Bounding H² instead of H: the Majorana–Hubbard model on a tree of six sites

The γᵢ are Hermitian, with γᵢγⱼ + γⱼγᵢ = 2δᵢⱼ, and act on 8 states, of both fermion parities. A string is a Hermitian product such as iγ₁γ₂, and squares to 1. Enclose the lowest eigenvalue E₀ of
  (a) H = −iγ₁γ₂ − iγ₂γ₃ − iγ₃γ₄ − iγ₄γ₅ − iγ₄γ₆ − γ₁γ₂γ₃γ₄ − γ₂γ₃γ₄γ₅ − γ₂γ₃γ₄γ₆
  (b) H = 3iγ₁γ₂ + iγ₂γ₃ − 2iγ₃γ₄ + iγ₄γ₅ + iγ₄γ₆ + 2γ₁γ₂γ₃γ₄

Bounds are rounded outwards (lower ones down, upper ones up). Percentages come from the rounded numbers as printed.

(a) A sum Σ aP of mutually anticommuting strings squares to Σ a², so it is at least −√(Σ a²). Splitting the terms into such groups,
  −iγ₁γ₂ − iγ₂γ₃ ≥ −√(1 + 1) = −√2
  −iγ₃γ₄ − iγ₄γ₅ − iγ₄γ₆ ≥ −√(1 + 1 + 1) = −√3
  −γ₁γ₂γ₃γ₄ − γ₂γ₃γ₄γ₅ − γ₂γ₃γ₄γ₆ ≥ −√(1 + 1 + 1) = −√3
and E₀ ≥ −√2 − 2√3 ≥ −4.8784.

In H², only commuting pairs leave cross terms:
  2(−iγ₁γ₂)(−iγ₃γ₄) = −2γ₁γ₂γ₃γ₄
  2(−iγ₁γ₂)(−iγ₄γ₅) = −2γ₁γ₂γ₄γ₅
  2(−iγ₁γ₂)(−iγ₄γ₆) = −2γ₁γ₂γ₄γ₆
  2(−iγ₁γ₂)(−γ₁γ₂γ₃γ₄) = −2iγ₃γ₄
  2(−iγ₂γ₃)(−iγ₄γ₅) = −2γ₂γ₃γ₄γ₅
  2(−iγ₂γ₃)(−iγ₄γ₆) = −2γ₂γ₃γ₄γ₆
  2(−iγ₂γ₃)(−γ₁γ₂γ₃γ₄) = −2iγ₁γ₄
  2(−iγ₂γ₃)(−γ₂γ₃γ₄γ₅) = −2iγ₄γ₅
  2(−iγ₂γ₃)(−γ₂γ₃γ₄γ₆) = −2iγ₄γ₆
  2(−iγ₃γ₄)(−γ₁γ₂γ₃γ₄) = −2iγ₁γ₂
  2(−iγ₃γ₄)(−γ₂γ₃γ₄γ₅) = −2iγ₂γ₅
  2(−iγ₃γ₄)(−γ₂γ₃γ₄γ₆) = −2iγ₂γ₆
  2(−iγ₄γ₅)(−γ₂γ₃γ₄γ₅) = −2iγ₂γ₃
  2(−iγ₄γ₆)(−γ₂γ₃γ₄γ₆) = −2iγ₂γ₃
So H² = 8 − 2γ₁γ₂γ₃γ₄ − 2γ₁γ₂γ₄γ₅ − 2γ₁γ₂γ₄γ₆ − 2iγ₃γ₄ − 2γ₂γ₃γ₄γ₅ − 2γ₂γ₃γ₄γ₆ − 2iγ₁γ₄ − 2iγ₄γ₅ − 2iγ₄γ₆ − 2iγ₁γ₂ − 2iγ₂γ₅ − 2iγ₂γ₆ − 4iγ₂γ₃. Shifting H cancels iγ₂γ₃: (H − 2)² = 12 + 2γ₁γ₂γ₃γ₄ − 2γ₁γ₂γ₄γ₅ − 2γ₁γ₂γ₄γ₆ + 2iγ₃γ₄ + 2iγ₁γ₂ + 2γ₂γ₃γ₄γ₅ + 2γ₂γ₃γ₄γ₆ − 2iγ₁γ₄ + 2iγ₄γ₅ + 2iγ₄γ₆ − 2iγ₂γ₅ − 2iγ₂γ₆.

Grouping again,
  −2iγ₁γ₄ + 2iγ₃γ₄ ≤ √(4 + 4) = 2√2
  2γ₁γ₂γ₃γ₄ − 2iγ₂γ₅ + 2iγ₄γ₅ − 2γ₁γ₂γ₄γ₆ + 2γ₂γ₃γ₄γ₆ ≤ √(4 + 4 + 4 + 4 + 4) = 2√5
  −2γ₁γ₂γ₄γ₅ + 2γ₂γ₃γ₄γ₅ − 2iγ₂γ₆ + 2iγ₄γ₆ ≤ √(4 + 4 + 4 + 4) = 4
  2iγ₁γ₂ ≤ 2
Thus (H − 2)² ≤ 18 + 2√2 + 2√5 and E₀ ≥ −3.03.

For an upper bound, start from the uniform mixture with iγ₁γ₂ = iγ₄γ₆ = 1. With c = cos θ and s = sin θ, U = exp(iθG/2) has U†PU = cP + i·sPG if P anticommutes with G. Apply U in turn for
  G = iγ₅γ₆, c₁ = 21/29, s₁ = −20/29
  G = iγ₁γ₃, c₂ = 12/13, s₂ = 5/13
Only products of the fixed strings have nonzero means in the starting state, so ⟨iγ₁γ₂⟩ = c₂ = 12/13, ⟨iγ₂γ₃⟩ = −s₂ = −5/13, ⟨iγ₃γ₄⟩ = ⟨γ₁γ₂γ₃γ₄⟩ = 0, ⟨iγ₄γ₅⟩ = −s₁ = 20/29, ⟨iγ₄γ₆⟩ = c₁ = 21/29, ⟨γ₂γ₃γ₄γ₅⟩ = −s₁s₂ = 100/377, ⟨γ₂γ₃γ₄γ₆⟩ = c₁s₂ = 105/377. This gives ⟨H⟩ = −12/13 + 5/13 − 20/29 − 21/29 − 100/377 − 105/377 = −941/377 ≤ −2.4960.

Hence −3.03 ≤ E₀ ≤ −2.4960, a gap of 21% of the trial energy's depth below the spectrum's mean (at 0). Numerically (uncertified) E₀ ≈ −2.6056, so the lower bound has 79% of the slack.

(b) Grouping the terms,
  3iγ₁γ₂ + iγ₂γ₃ ≥ −√(9 + 1) = −√10
  2γ₁γ₂γ₃γ₄ + iγ₄γ₅ + iγ₄γ₆ ≥ −√(4 + 1 + 1) = −√6
  −2iγ₃γ₄ ≥ −2
and E₀ ≥ −2 − √6 − √10 ≥ −7.6118.

The cross terms are
  2(3iγ₁γ₂)(−2iγ₃γ₄) = 12γ₁γ₂γ₃γ₄
  2(3iγ₁γ₂)(iγ₄γ₅) = −6γ₁γ₂γ₄γ₅
  2(3iγ₁γ₂)(iγ₄γ₆) = −6γ₁γ₂γ₄γ₆
  2(3iγ₁γ₂)(2γ₁γ₂γ₃γ₄) = −12iγ₃γ₄
  2(iγ₂γ₃)(iγ₄γ₅) = −2γ₂γ₃γ₄γ₅
  2(iγ₂γ₃)(iγ₄γ₆) = −2γ₂γ₃γ₄γ₆
  2(iγ₂γ₃)(2γ₁γ₂γ₃γ₄) = −4iγ₁γ₄
  2(−2iγ₃γ₄)(2γ₁γ₂γ₃γ₄) = 8iγ₁γ₂
So H² = 20 + 12γ₁γ₂γ₃γ₄ − 6γ₁γ₂γ₄γ₅ − 6γ₁γ₂γ₄γ₆ − 12iγ₃γ₄ − 2γ₂γ₃γ₄γ₅ − 2γ₂γ₃γ₄γ₆ − 4iγ₁γ₄ + 8iγ₁γ₂. Shifting H cancels γ₁γ₂γ₃γ₄ and iγ₃γ₄: (H − 3)² = 29 − 6γ₁γ₂γ₄γ₅ − 6γ₁γ₂γ₄γ₆ − 10iγ₁γ₂ − 2γ₂γ₃γ₄γ₅ − 2γ₂γ₃γ₄γ₆ − 4iγ₁γ₄ − 6iγ₂γ₃ − 6iγ₄γ₅ − 6iγ₄γ₆.

Grouping again,
  −10iγ₁γ₂ − 4iγ₁γ₄ − 2γ₂γ₃γ₄γ₅ − 2γ₂γ₃γ₄γ₆ ≤ √(100 + 16 + 4 + 4) = 2√31
  −6iγ₂γ₃ − 6γ₁γ₂γ₄γ₅ − 6γ₁γ₂γ₄γ₆ ≤ √(36 + 36 + 36) = 6√3
  −6iγ₄γ₅ − 6iγ₄γ₆ ≤ √(36 + 36) = 6√2
Thus (H − 3)² ≤ 29 + 6√2 + 6√3 + 2√31 and E₀ ≥ −4.682.

For an upper bound, start from the uniform mixture with iγ₁γ₂ = iγ₃γ₄ = −1. Apply U in turn for
  G = γ₁γ₂γ₃γ₆, c₁ = 3/5, s₁ = −4/5
  G = γ₁γ₂γ₃γ₅, c₂ = 3/5, s₂ = −4/5
  G = iγ₁γ₃, c₃ = 12/13, s₃ = −5/13
Then ⟨iγ₁γ₂⟩ = −c₃ = −12/13, ⟨iγ₂γ₃⟩ = s₃ = −5/13, ⟨iγ₃γ₄⟩ = −c₁c₂c₃ = −108/325, ⟨iγ₄γ₅⟩ = c₁s₂ = −12/25, ⟨iγ₄γ₆⟩ = s₁ = −4/5, ⟨γ₁γ₂γ₃γ₄⟩ = −c₁c₂ = −9/25. This gives ⟨H⟩ = 3·(−12/13) − 5/13 − 2·(−108/325) − 12/25 − 4/5 + 2·(−9/25) = −1459/325 ≤ −4.4892.

Hence −4.682 ≤ E₀ ≤ −4.4892, a gap of 4.3% of the trial energy's depth below the spectrum's mean (at 0). Numerically E₀ ≈ −4.6418, so the upper bound has 79% of the slack.